Glauber dynamics of the Ising model with mixed couplings in a field on the anisotropic triangular lattice

Every site of the anisotropic triangular lattice (each site has 4 slanted bonds and 2 horizontal bonds) has a spin + or −. A configuration's weight has a factor 4/3 per slanted bond with equal spins, 9/10 per horizontal bond with equal spins and 2 per +. At rate 1 each site is redrawn given the rest. Bound the generator's least nonzero decay rate Δ, for all large periodic systems whose sides are multiples of 6 cells.

All bounds and ranges are rounded outwards (lower limits down, upper ones up). The percentage width comes from the printed bounds.

Dobrushin's bound. A one-site difference between two coupled copies heals at rate 1. It spreads to a neighbour no faster than its influence, the total variation by which it changes that neighbour's law. So Δ ≥ 1 − Σ influence. Throughout, outside neighbours are treated as independent, even if shared or adjacent, which only adds cases. A site's law, as one neighbour (the partner) changes, with one row for each value of its odds:
other neighbours | odds +:− without the partner | P(+) if the partner is +, − | influence (decimals rounded up)
slanted bond (largest only):
slanted ++−, horizontal ++ | 54:25 | 72/97, 81/131 | 0.1240
slanted ++−, horizontal +− | 8:3 | 32/41, 2/3 | 14/123
slanted +−−, horizontal ++ | 243:200 | 81/131, 729/1529 | 0.1416
slanted +−−, horizontal +− | 3:2 | 2/3, 9/17 | 7/51
slanted +−−, horizontal −− | 50:27 | 200/281, 25/43 | 0.1304
slanted −−−, horizontal ++ | 2187:3200 | 729/1529, 6561/19361 | 0.1380
slanted −−−, horizontal +− | 27:32 | 9/17, 81/209 | 504/3553
slanted −−−, horizontal −− | 25:24 | 25/43, 25/57 | 350/2451
horizontal bond (largest only):
slanted +++−, horizontal + | 16:5 | 72/97, 32/41 | 152/3977
slanted +++−, horizontal − | 320:81 | 32/41, 3200/3929 | 0.0340
slanted ++−−, horizontal + | 9:5 | 81/131, 2/3 | 19/393
slanted ++−−, horizontal − | 20:9 | 2/3, 200/281 | 38/843
slanted +−−−, horizontal + | 81:80 | 729/1529, 9/17 | 0.0527
slanted +−−−, horizontal − | 5:4 | 9/17, 25/43 | 38/731
slanted −−−−, horizontal + | 729:1280 | 6561/19361, 81/209 | 0.0487
slanted −−−−, horizontal − | 45:64 | 81/209, 25/57 | 32/627
With the largest influences rounded up, 1 − (4·0.1428 + 2·0.0527) gives Δ ≥ 0.3234.

Pairs. Minus the generator is a sum H of projectors hₓ = 1 − (conditional average over site x), which commute unless adjacent, so H² ≥ H + Σ{h,h′} over bonds. Also {h,h′} ≥ −c(h + h′), with c the two sites' maximal correlation given the rest. The largest distinct values:
bond | their odds without each other | joint weights | c²
slanted | 25:24, 25:24 | [[625,450], [450,576]] | 157500²/(1075·1026·1075·1026) = 0.02039
horizontal | 81:80, 81:80 | [[6561,7200], [7200,6400]] | 0.00277
So the largest c on each bond equals the largest influence, and this gains nothing on Dobrushin.

The coefficient of h may depend on the other sites, which h leaves alone. An exact check shows {h,h′} + ah + a′h′ ≥ 0 with these a, listed by the site's odds without its partner, for partner +, −:
slanted bond: 96:25 → 0.14, 0.04; 128:27 → 0.13, 0.03; 12800:2187 → 0.12, 0.02; 800:243 → 0.14, 0.05; 243:200 → 0.19, 0.1; 2187:3200 → 0.21, 0.13; 54:25 → 0.16, 0.07; 8:3 → 0.15, 0.06; 50:27 → 0.17, 0.08; 27:32 → 0.21, 0.12; 25:24 → 0.2, 0.11; 3:2 → 0.18, 0.09
horizontal bond: 256:45 → 0.03, 0.06; 5120:729 → 0.02, 0.05; 320:81 → 0.03, 0.07; 729:1280 → 0.03, 0.07; 16:5 → 0.03, 0.07; 20:9 → 0.04, 0.08; 81:80 → 0.04, 0.08; 45:64 → 0.03, 0.07; 9:5 → 0.04, 0.08; 5:4 → 0.04, 0.08
Over its bonds, a site's a add up, for example, to 4·0.14 + 2·0.03 = 0.62 amid slanted ++++, horizontal ++; 0.04 + 3·0.16 + 2·0.03 = 0.58 amid slanted +++−, horizontal ++; 0.03 + 3·0.15 + 0.03 + 0.07 = 0.58 amid slanted +++−, horizontal +−; 2·0.19 + 2·0.07 + 2·0.04 = 0.6 amid slanted ++−−, horizontal ++; 2·0.06 + 2·0.18 + 0.04 + 0.08 = 0.6 amid slanted ++−−, horizontal +−; 2·0.05 + 2·0.17 + 2·0.08 = 0.6 amid slanted ++−−, horizontal −−; 3·0.1 + 0.21 + 2·0.04 = 0.59 amid slanted +−−−, horizontal ++; 0.21 + 3·0.09 + 0.08 + 0.04 = 0.6 amid slanted +−−−, horizontal +−. The largest possible sum is 0.62, so Δ ≥ 0.38.

Clusters. A semidefinite program shares the products in H² among the bonds and the connected sets of k sites, so that each set's Σb{h,h′} + Σah is ≥ 0 for every boundary. Then Δ ≥ 1 − Σa, summed over the sets that contain a site.
k | shapes | boundary cases | Δ ≥ (each a constant) | Δ ≥ (each a depends on the neighbours) | unknowns in the latter | seconds
2 | 2 | 133 | 0.3235 | 0.432 | 44 | 0.08
3 | 4 | 2394 | 0.538 | 0.617 | 274 | 5
Without the positive products of non-neighbours, k = 3 gives 0.616.

Upper bound. Δ ≤ ⟨H²⟩/⟨H⟩ for any test function. Take Σεₓuₓ, with u = 1, −1 on +, − and ε of one sign. With dₓ = hₓuₓ, the ratio is 1 + 2Σ_bonds Re(ε*ε′)⟨dd′⟩/Σ_sites |ε|²⟨d²⟩. Each average lies between its extremes over all boundary conditions of a surrounding patch:
patch | ⟨d²⟩ | ⟨dd′⟩ slanted | ⟨dd′⟩ horizontal | Δ ≤
10 sites (0.03 s) | 0.653 to 0.816 | −0.0966 to −0.0679 | 0.0225 to 0.0364 | 0.757
14 sites (0.04 s) | 0.674 to 0.781 | −0.0922 to −0.0705 | 0.024 to 0.0311 | 0.719
20 sites (0.8 s) | 0.697 to 0.74 | −0.0846 to −0.0742 | 0.0251 to 0.0298 | 0.680
Per cell, the last is 1 + (−4·0.0742 + 2·0.0298)/(0.74). So 0.617 ≤ Δ ≤ 0.680, a width of 9.3% of the upper bound.